Certified correlations of the spin-½ Heisenberg chain with a field along x

Each site n ∈ ℤ has a spin Sₙ of length ½ (ħ = 1), and

H = Σₙ [Sₙ·Sₙ₊₁ − 0.5 Sˣₙ].

Bound the mean of O = SˣₙSˣₙ₊₁, averaged over n, in every ground state, and then other correlations.

Bounds, including those on probabilities, are rounded outwards (lower ones down, upper ones up). Widths and probabilities come from the printed bounds.

The spectrum of O runs from −0.25 to 0.25. A matrix-product state of bond dimension χ = 48 has energy at most U = −0.4577 per site. A ground state of H is a trial state for H + tΣₙO, so if that operator's energy is at least L(t), then t⟨O⟩ ≥ L(t) − U.

For t = 2, that operator is the sum of the translates of

K = 0.5 S₁·S₂ + 0.5 S₂·S₃ − 0.115 Sˣ₁ − 0.27 Sˣ₂ − 0.115 Sˣ₃ + Sˣ₁Sˣ₂ + Sˣ₂Sˣ₃.

The lowest of the 8 levels of K is −0.8946. So ⟨O⟩ ≥ (−0.895 + 0.4577)/2 ≥ −0.219.

For t = −1, take

K = 0.3 S₁·S₂ + 0.4 S₂·S₃ + 0.3 S₃·S₄ − 0.06 Sˣ₁ − 0.19 Sˣ₂ − 0.19 Sˣ₃ − 0.06 Sˣ₄ − 0.3 Sˣ₁Sˣ₂ − 0.4 Sˣ₂Sˣ₃ − 0.3 Sˣ₃Sˣ₄.

The lowest of the 16 levels of K is −(45 + √949)/200 ≈ −0.37903. So ⟨O⟩ ≤ (−0.380 + 0.4577)/(−1) ≤ −0.077.

Averaged over translations, any state's density matrix on S₁…S₆ has equal marginals on its first and last five spins. Minimizing the energy over all such matrices, at round values of t picked with hindsight from the optimization below, gives:

t | L(t) | ⟨O⟩
−1 | −0.373 | ≤ −0.084
−0.5 | −0.412 | ≤ −0.091
−0.2 | −0.4475 | ≤ −0.051
0.2 | −0.5027 | ≥ −0.225
0.5 | −0.551 | ≥ −0.187
1 | −0.643 | ≥ −0.186

With t optimized for each side, and shown rounded, the interval closes as follows. Each row rests on separate certificates, which are not printed. At infinite t, H drops out, which leaves a bound on O alone, such as an end of its spectrum. Widths are fractions of the operator's spectral range.

cluster | L(0) | best t (lower, upper) | ⟨O⟩ | width | time
S₁S₂ | −0.75001 | ∞, −1.5 | −0.25 to −0.055 | 39% | 0.01 s
S₁S₂S₃ | −0.520 | 2.25, −1.5 | −0.218 to −0.055 | 33% | 0.02 s
S₁…S₄ | −0.50001 | 2.0, −0.878 | −0.217 to −0.081 | 27% | 0.02 s
S₁…S₅ | −0.483 | 0.77, −1.0 | −0.184 to −0.083 | 20% | 0.04 s
S₁…S₆ | −0.474 | 0.70, −0.62 | −0.184 to −0.094 | 18% | 0.2 s

Without any U, S₁…S₆ allows −0.25 to 0.25; with U = −0.281 (χ = 1), −0.25 to 0.061; with U = −0.444 (χ = 2), −0.199 to −0.074; with U = −0.4559 (χ = 4), −0.186 to −0.091.

The same method bounds other means. The last two columns, from the density matrix that gives L(0) and from the trial state, are uncertified.

operator | spectral range | proved on S₁…S₆ | width | at L(0) | trial state
Sₙ·Sₙ₊₁ | 1 | −0.468 to −0.396 | 7.2% | −0.445 | −0.428
Sˣₙ | 1 | −0.012 to 0.123 | 14% | 0.057 | 0.060
SˣₙSˣₙ₊₁ | 0.5 | −0.184 to −0.094 | 18% | −0.138 | −0.134
SᶻₙSᶻₙ₊₁ | 0.5 | −0.191 to −0.115 | 15% | −0.154 | −0.147
SʸₙSʸₙ₊₁ | 0.5 | −0.191 to −0.115 | 15% | −0.154 | −0.147
SˣₙSˣₙ₊₂ | 0.5 | −0.006 to 0.121 | 25% | 0.045 | 0.046
SᶻₙSᶻₙ₊₂ | 0.5 | 0.006 to 0.139 | 27% | 0.071 | 0.064
SʸₙSʸₙ₊₂ | 0.5 | 0.006 to 0.139 | 27% | 0.071 | 0.064
SˣₙSˣₙ₊₃ | 0.5 | −0.127 to 0.041 | 34% | −0.028 | −0.023

These averages over n have consequences. The spins Sₙ and Sₙ₊₁ are entangled for at least some n, as −0.396 < −0.25, the limit for separable states, and form a singlet with mean probability 64.6 to 71.8%. The signs of ⟨Sˣₙ⟩, ⟨SˣₙSˣₙ₊₂⟩ and ⟨SˣₙSˣₙ₊₃⟩ stay open.